Bose–Hubbard model on the two-leg ladder at fixed chemical potential: moment bootstrap

Each site of the infinite two-leg ladder holds any number of bosons, n = b†b. A site has 2 leg bonds and 1 rung bond.
H = −Σ_leg (b_i†b_j + h.c.) − ½ Σ_rung (b_i†b_j + h.c.) + (3/2) Σ n_i(n_i − 1) − (7/2) Σ n_i.
Bound e, the lowest energy per site over all particle numbers.

Bounds and proved ranges are rounded outwards (lower ends down, upper ends up). Gaps come from the rounded bounds.

For a first lower bound, dropping (b_i − b_j)†(b_i − b_j) ≥ 0 from every bond leaves (3/2)n(n − 1) − 6n on each site. For n = 0, 1, 2, … this convex function starts 0, −6, −9, −9, −6, so e ≥ −9.

Trial states give the upper bounds −7.378 from a mean-field product with ⟨n⟩ = 2.31 and |⟨b⟩| = 1.43; −7.458 from a product of clusters of 4 sites; −7.465, −7.523, −7.533 and −7.535 from matrix-product states of bond dimension 2, 4, 8 and 12.

The bootstrap works with the moments of a large periodic lattice's ground state, which stays a ground state when averaged over the space group, complex conjugation and the global phase. Let 1 be a neighbour of site 0 across a leg bond and 2 be a neighbour across a rung bond, and average over the choices. Then
e = −(7/2)⟨n⟩ + (3/2)⟨b†²b²⟩ − 2⟨b₀†b₁⟩ − ½⟨b₀†b₂⟩.
Minimizing this under constraints that the ground state obeys gives a lower bound. For any operators O, the matrix ⟨O†O′⟩ is positive (positivity), and ⟨[H, O]⟩ = 0 (stationarity). As no O can lower the energy, the matrix G(O, O′) = ½⟨O†[H, O′] + O′†[H, O]⟩ is positive too (stability). For example,
G(b, b) = (7/2)⟨n⟩ − 3⟨b†²b²⟩ + 2⟨b₀†b₁⟩ + ½⟨b₀†b₂⟩
G(b†, b†) = −7/2 + (5/2)⟨n⟩ + 3⟨b†²b²⟩ − 2⟨b₀†b₁⟩ − ½⟨b₀†b₂⟩
G(n, n) = 2⟨b₀†b₁⟩ + ½⟨b₀†b₂⟩
G(b², b²) = 4⟨b†²b²⟩ − 6⟨b†³b³⟩ + 4⟨b₀†²b₀b₁⟩ + ⟨b₀†²b₀b₂⟩
G(b†b², b†b²) = ½⟨b†²b²⟩ − (11/2)⟨b†³b³⟩ − 3⟨b†⁴b⁴⟩ + 4⟨b₀†²b₀b₁⟩ + ⟨b₀†²b₀b₂⟩ + 2⟨b₀†³b₀²b₁⟩ + ½⟨b₀†³b₀²b₂⟩
G(b†², b†²) = −8 + 20⟨n⟩ + 32⟨b†²b²⟩ + 6⟨b†³b³⟩ − 8⟨b₀†b₁⟩ − 2⟨b₀†b₂⟩ − 4⟨b₀†²b₀b₁⟩ − ⟨b₀†²b₀b₂⟩
G(b, b†b²) = ½⟨b†²b²⟩ − 3⟨b†³b³⟩ + 2⟨b₀†²b₀b₁⟩ + ½⟨b₀†²b₀b₂⟩

The first rung is positivity for the operators 1, b₀², b₀³, and b, b† and n on site 0 and its 3 neighbours. Later rungs add stationarity and stability, which grow with the moments in use, and these groups of operators with their adjoints (not counting any that the first rung has):
hops (6 operators): b_i†b_j, n_j on bonds at site 0
far (48 operators): b within seven steps
two-step (14 operators): b_i†b_k for two-step paths that contain site 0
cubics (32 operators): b_i, n_i b_i, n_i b_j, b_i†b_j² on the hops' bonds
pairs (13 operators): b_i², b_i b_j there
quartics (19 operators): b_i†²b_i², b_i†²b_i b_j, n_i n_j there
integers: ⟨O†(n₀ − m)(n₀ − m − 1)O′⟩ is positive, for m = 0…3 and O of degree 2 or less
Each dual certificate is checked in interval arithmetic. Its residual is controlled by a priori bounds ⟨b†ᵏbᵏ⟩ ≤ 3.0, 6.0, 11, 15, … for k = 1, 2, …, which follow from G(bᵏ, bᵏ) ≥ 0.

Each row keeps the earlier constraints. Where there was a choice, the first column shows the gap that each candidate would leave, and the best was taken. Gaps to −7.535 are relative to the size of the best trial state's hopping energy, which is 5.23.
gap if added | added | moments | largest matrix | e ≥ | gap | seconds (other candidates excluded)
– | first rung | 11 | 5 | −9.376 | 35% | 0.02
– | stationarity and stability | 17 | 5 | −9.376 | 35% | 0.02
hops 6.9%, far 35%, two-step 19%, cubics 12%, pairs 35%, quartics 27%, integers 28% | hops | 67 | 11 | −7.898 | 6.9% | 0.04
far 6.9%, two-step 4.6%, cubics 4.7%, pairs 5.4%, quartics 4.3%, integers 6.9% | quartics | 157 | 30 | −7.759 | 4.3% | 0.08
far 4.2%, two-step 2.6%, cubics 3.6%, pairs 4.3%, integers 4.1% | two-step | 262 | 44 | −7.669 | 2.6% | 0.1
far 2.4%, cubics 2.2%, pairs 2.5%, integers 2.6% | cubics | 406 | 44 | −7.650 | 2.2% | 0.3
far 1.1%, pairs 2.2%, integers 2.2% | far | 887 | 44 | −7.591 | 1.1% | 2
pairs 1.1%, integers 1.1% | integers | 895 | 44 | −7.591 | 1.1% | 3
– | pairs | 895 | 44 | −7.591 | 1.1% | 2
The last rung has 133 stationarity equations. Its gap is 3.3% without stability, 2.3% without cubics, 2.3% without quartics, 2.2% without far, 1.8% without hops, 1.7% without two-step and still 1.1% without any one of stationarity, integers or pairs.

Some optimal moments of the first and last rungs follow. They are uncertified, and quantities at an optimum use their unrounded values. Extremizing a moment on the last rung, with the energy held below the best trial state's, proves a range for it. A dash marks a first-rung moment that isn't in e.
moment | first rung | last rung | proved range
⟨n⟩ | 2.50 | 2.32 | 2.25 to 2.41
⟨b†²b²⟩ | 3.75 | 3.85 | 3.58 to 4.19
⟨b₀†b₁⟩ | 2.50 | 2.11 | 2.00 to 2.18
⟨b₀†b₂⟩ | 2.50 | 2.05 | 1.86 to 2.16
⟨n₀n₁⟩ | – | 5.20 | 4.86 to 5.57
⟨b†³b³⟩ | – | 4.23 | 3.71 to 4.86
At the last optimum, G(b, b†b²)² ≤ G(b, b) G(b†b², b†b²) reads 0.540² ≤ 1.81 × 3.85. The density is strictly between 2 and 3, which excludes a Mott insulator of integer filling. In all, −7.591 ≤ e ≤ −7.535. Fitted to the last rung's moments, the operator A ≈ b₀ + 0.46n₀b₀ − 0.73 Σ_leg b_j − 0.31 Σ_rung b_j + 0.081n₀ Σ_leg b_j + 0.029n₀ Σ_rung b_j − 0.12 Σ_leg n_j b_j − 0.04 Σ_rung n_j b_j has ⟨A†A⟩ = 0.0088 before rounding, against 2.3 for its first term alone, so its square is a nearly tight constraint.

With stationarity, stability, hops, quartics and two-step added, at other chemical potentials:
coefficient of Σ n | e ≥ | trial state's e | ⟨n⟩
−2 | −4.55 | −4.43 | 1.54 to 1.97
−11/4 | −6.02 | −5.88 | 1.80 to 2.23
−17/4 | −9.52 | −9.37 | 2.32 to 2.75
−5 | −11.57 | −11.40 | 2.58 to 3.01